Casimir bounds for a Heisenberg magnet in a field on the infinite square lattice with a triangle on each bond

Site i has spin sᵢ and spin vector Sᵢ (ħ = 1), for which its name also stands. Letters name the sites of a cell, subscripts give the cell's coordinates, and H is the sum of h over all translations. Enclose the ground-state energy per cell, e₀, for
  (a) h = 3a₀₀·a₁₀ + 3a₀₀·a₀₁ + 2a₀₀·b₀₀ + 2a₁₀·b₀₀ + 2a₀₀·c₀₀ + 2a₀₁·c₀₀ − 38(a₀₀ᶻ + b₀₀ᶻ + c₀₀ᶻ), with all spins 2
  (b) h = a₀₀·a₁₀ + a₀₀·a₀₁ + a₀₀·b₀₀ + a₁₀·b₀₀ + a₀₀·c₀₀ + a₀₁·c₀₀ − 6(a₀₀ᶻ + b₀₀ᶻ + c₀₀ᶻ), with all spins 1

Bounds are rounded outwards (lower ones down, upper ones up). Percentages come from the rounded numbers as printed.

(a) Giving each term its own lowest eigenvalue, e₀ ≥ −312. Larger blocks can do better, and the addition of angular momenta solves some of them. Translates of a term count as the same term.

Two groups of sites whose spins add up to p and q have, at total spin S, a scalar product of at least [S(S+1) − p(p+1) − q(q+1)]/2. When a block's field μ equals one of its allowed values of S, S(S+1)/2 − μS is least there. Allowing single bonds to take shares of the field, write h as the sum of the left sides in
  26(−b₀₀ᶻ) ≥ −52
  26(−c₀₀ᶻ) ≥ −52
  3[a₀₁·a₀₀ − (a₀₀ + a₀₁)ᶻ] ≥ 3[(2 − 2·6)/2 − 1] = −18
  2[a₀₁·c₀₀ − 3(c₀₀ + a₀₁)ᶻ] ≥ 2[(12 − 2·6)/2 − 9] = −18
  2[a₁₀·a₀₀ − (a₀₀ + a₁₀)ᶻ] ≥ 2[(2 − 2·6)/2 − 1] = −12
  a₁₀·a₀₀ − 2(a₀₀ + a₁₀)ᶻ ≥ (6 − 2·6)/2 − 4 = −7
  2[a₁₀·b₀₀ − 3(b₀₀ + a₁₀)ᶻ] ≥ −18
  2[a₀₀·b₀₀ − 3(a₀₀ + b₀₀)ᶻ] ≥ −18
  2[a₀₀·c₀₀ − 3(a₀₀ + c₀₀)ᶻ] ≥ −18
The shared terms add up: −26 − 2·3 − 2·3 = −38 for b₀₀ᶻ, c₀₀ᶻ; −3·2 − 2·3 − 2·2 − 1·4 − 2·3 − 2·3 − 2·3 = −38 for a₀₀ᶻ; 2 + 1 = 3 for a₀₀·a₁₀. So e₀ ≥ −213.

If the spins of two groups of sites add up to p ≥ q, the scalar product of their spin vectors is at least −q(p + 1). Allowing stars (a site with some of its neighbours), write h as the sum of the left sides in
  2(−b₀₀ᶻ) ≥ −4
  2(−c₀₀ᶻ) ≥ −4
  (5/2)[a₀₁·a₀₀ − 2(a₀₀ + a₀₁)ᶻ] ≥ (5/2)[(6 − 2·6)/2 − 4] = −35/2
  (5/2)[a₁₀·a₀₀ − 2(a₀₀ + a₁₀)ᶻ] ≥ −35/2
  (1/4)a₁₁·(a₁₀ + a₀₁ + a₂₁ + a₁₂) ≥ −(1/4)·2·9 = −9/2
  2[a₁₁·(c₁₀ + b₀₁ + b₁₁ + c₁₁) − 9(c₁₀ + b₀₁ + a₁₁ + b₁₁ + c₁₁)ᶻ] ≥ 2[(90 − 6 − 72)/2 − 81] = −150
Here −2 − 2·18 = −38 for b₀₀ᶻ, c₀₀ᶻ; 5/2 + (1/4)·2 = 3 for a₀₀·a₀₁, a₀₀·a₁₀; −(5/2)·4 − (5/2)·4 − 2·9 = −38 for a₀₀ᶻ. So e₀ ≥ −395/2 = −197.5.

Over all pairs of a group with total spin S, Σ Sᵢ·Sⱼ = [S(S+1) − Σ sᵢ(sᵢ+1)]/2. Allowing fully connected groups, write h as the sum of the left sides in
  30(−b₀₀ᶻ) ≥ −60
  30(−c₀₀ᶻ) ≥ −60
  (3/4)[a₀₁·a₀₀ − 2(a₀₀ + a₀₁)ᶻ] ≥ (3/4)[(6 − 2·6)/2 − 4] = −21/4
  (3/4)[a₁₀·a₀₀ − 2(a₀₀ + a₁₀)ᶻ] ≥ −21/4
  (1/8)a₁₁·(a₁₀ + a₀₁ + a₂₁ + a₁₂) ≥ −(1/8)·2·9 = −9/4
  2[a₀₀·b₀₀ + a₀₀·a₁₀ + b₀₀·a₁₀ − 4(a₀₀ + b₀₀ + a₁₀)ᶻ] ≥ 2[(20 − 3·6)/2 − 16] = −30
  2[a₀₀·c₀₀ + a₀₀·a₀₁ + c₀₀·a₀₁ − 4(a₀₀ + c₀₀ + a₀₁)ᶻ] ≥ −30
Here −30 − 2·4 = −38 for b₀₀ᶻ, c₀₀ᶻ; 3/4 + (1/8)·2 + 2 = 3 for a₀₀·a₀₁, a₀₀·a₁₀; −(3/4)·4 − (3/4)·4 − 2·8 − 2·8 = −38 for a₀₀ᶻ. So e₀ ≥ −771/4 = −192.75.

Allowing bipartite blocks (two groups with every bond between them), write h as the sum of the left sides in
  30(−b₀₀ᶻ) ≥ −60
  30(−c₀₀ᶻ) ≥ −60
  2[a₀₀·b₀₀ + a₀₀·a₁₀ + b₀₀·a₁₀ − 4(a₀₀ + b₀₀ + a₁₀)ᶻ] ≥ −30
  2[a₀₀·c₀₀ + a₀₀·a₀₁ + c₀₀·a₀₁ − 4(a₀₀ + c₀₀ + a₀₁)ᶻ] ≥ −30
  (1/2)[(a₁₀ + a₀₁)·(a₀₀ + a₁₁) − 3(a₀₀ + a₁₀ + a₀₁ + a₁₁)ᶻ] ≥ (1/2)[(12 − 2·20)/2 − 9] = −23/2
Here −30 − 2·4 = −38 for b₀₀ᶻ, c₀₀ᶻ; 2 + (1/2)·2 = 3 for a₀₀·a₁₀, a₀₀·a₀₁; −2·8 − 2·8 − (1/2)·12 = −38 for a₀₀ᶻ. So e₀ ≥ −383/2 = −191.5.

For an upper bound, take the state, repeated under the translations (x, y) with x + y even, with
  a₀₀ᶻ = b₀₀ᶻ = b₁₀ᶻ = c₀₀ᶻ = c₁₀ᶻ = 2, a₁₀ᶻ = −2
A bond between separate factors of the state gives ⟨Sᵢᶻ⟩⟨Sⱼᶻ⟩. Two cells give e₀ ≤ [3·2·(−2) + 3·2·(−2) + 2·2·2 + 2·2·(−2) + 2·2·2 + 2·2·(−2) + 3·(−2)·2 + 3·(−2)·2 + 2·(−2)·2 + 2·2·2 + 2·(−2)·2 + 2·2·2 − 38·8]/2 = −176.

Hence −191.5 ≤ e₀ ≤ −176, a gap of 8.8% of the trial energy's depth below the spectrum's mean (at 0).

(b) Term by term, e₀ ≥ −30.

Allowing single bonds to take shares of the field, write h as the sum of the left sides in
  3(−b₀₀ᶻ) ≥ −3
  3(−c₀₀ᶻ) ≥ −3
  a₀₁·a₀₀ ≥ −1·2 = −2
  a₀₁·c₀₀ − (c₀₀ + a₀₁)ᶻ ≥ (2 − 2·2)/2 − 1 = −2
  a₁₀·a₀₀ ≥ −2
  a₁₀·b₀₀ − 2(b₀₀ + a₁₀)ᶻ ≥ (6 − 2·2)/2 − 4 = −3
  a₀₀·b₀₀ − (a₀₀ + b₀₀)ᶻ ≥ −2
  a₀₀·c₀₀ − 2(a₀₀ + c₀₀)ᶻ ≥ −3
Here −3 − 1·2 − 1 = −6 for b₀₀ᶻ; −3 − 1 − 1·2 = −6 for c₀₀ᶻ; −1 − 1·2 − 1 − 1·2 = −6 for a₀₀ᶻ. So e₀ ≥ −20.

Allowing stars, write h as the sum of the left sides in
  a₁₁·(c₁₀ + b₀₁) − 3(c₁₀ + b₀₁ + a₁₁)ᶻ ≥ (12 − 2 − 6)/2 − 9 = −7
  a₀₀·(b₀₀ + c₀₀) − 3(a₀₀ + b₀₀ + c₀₀)ᶻ ≥ −7
  (1/2)a₁₁·(a₁₀ + a₀₁ + a₂₁ + a₁₂) ≥ −(1/2)·1·5 = −5/2
Here −1·3 − 1·3 = −6 for a₀₀ᶻ, c₀₀ᶻ, b₀₀ᶻ; (1/2)·2 = 1 for a₀₀·a₀₁, a₀₀·a₁₀. So e₀ ≥ −33/2 = −16.5.

Allowing fully connected groups, write h as the sum of the left sides in
  (2/7)a₁₁·(a₁₀ + a₀₁ + a₂₁ + a₁₂) ≥ −(2/7)·1·5 = −10/7
  (2/7)[a₁₁·(c₁₀ + b₀₁ + b₁₁ + c₁₁) − 4(c₁₀ + b₀₁ + a₁₁ + b₁₁ + c₁₁)ᶻ] ≥ (2/7)[(20 − 2 − 20)/2 − 16] = −34/7
  (2/7)[a₁₁·(c₁₀ + b₀₁ + b₁₁ + c₁₁) − 5(c₁₀ + b₀₁ + a₁₁ + b₁₁ + c₁₁)ᶻ] ≥ (2/7)[(30 − 2 − 20)/2 − 25] = −6
  (3/7)[a₀₀·b₀₀ + a₀₀·a₁₀ + b₀₀·a₁₀ − 2(a₀₀ + b₀₀ + a₁₀)ᶻ] ≥ (3/7)[(6 − 3·2)/2 − 4] = −12/7
  (3/7)[a₀₀·c₀₀ + a₀₀·a₀₁ + c₀₀·a₀₁ − 2(a₀₀ + c₀₀ + a₀₁)ᶻ] ≥ −12/7
Here (2/7)·2 + 3/7 = 1 for a₀₀·a₀₁, a₀₀·a₁₀; 2/7 + 2/7 + 3/7 = 1 for a₀₁·c₀₀, a₁₀·b₀₀, a₀₀·b₀₀, a₀₀·c₀₀; −(2/7)·4 − (2/7)·5 − (3/7)·4 − (3/7)·4 = −6 for a₀₀ᶻ; −(2/7)·8 − (2/7)·10 − (3/7)·2 = −6 for c₀₀ᶻ, b₀₀ᶻ. So e₀ ≥ −110/7 ≥ −15.7143. Allowing bipartite blocks gains nothing.

For an upper bound, take the state, repeated under the translations (x, y) with x + y even, with
  a₀₀ᶻ = b₀₀ᶻ = b₁₀ᶻ = c₀₀ᶻ = c₁₀ᶻ = 1, a₁₀ᶻ = −1
Two cells give e₀ ≤ [−1 − 1 + 1 − 1 + 1 − 1 − 1 − 1 − 1 + 1 − 1 + 1 − 6·4]/2 = −14.

Hence −15.7143 ≤ e₀ ≤ −14, a gap of 12% of the trial energy's depth below the spectrum's mean (at 0).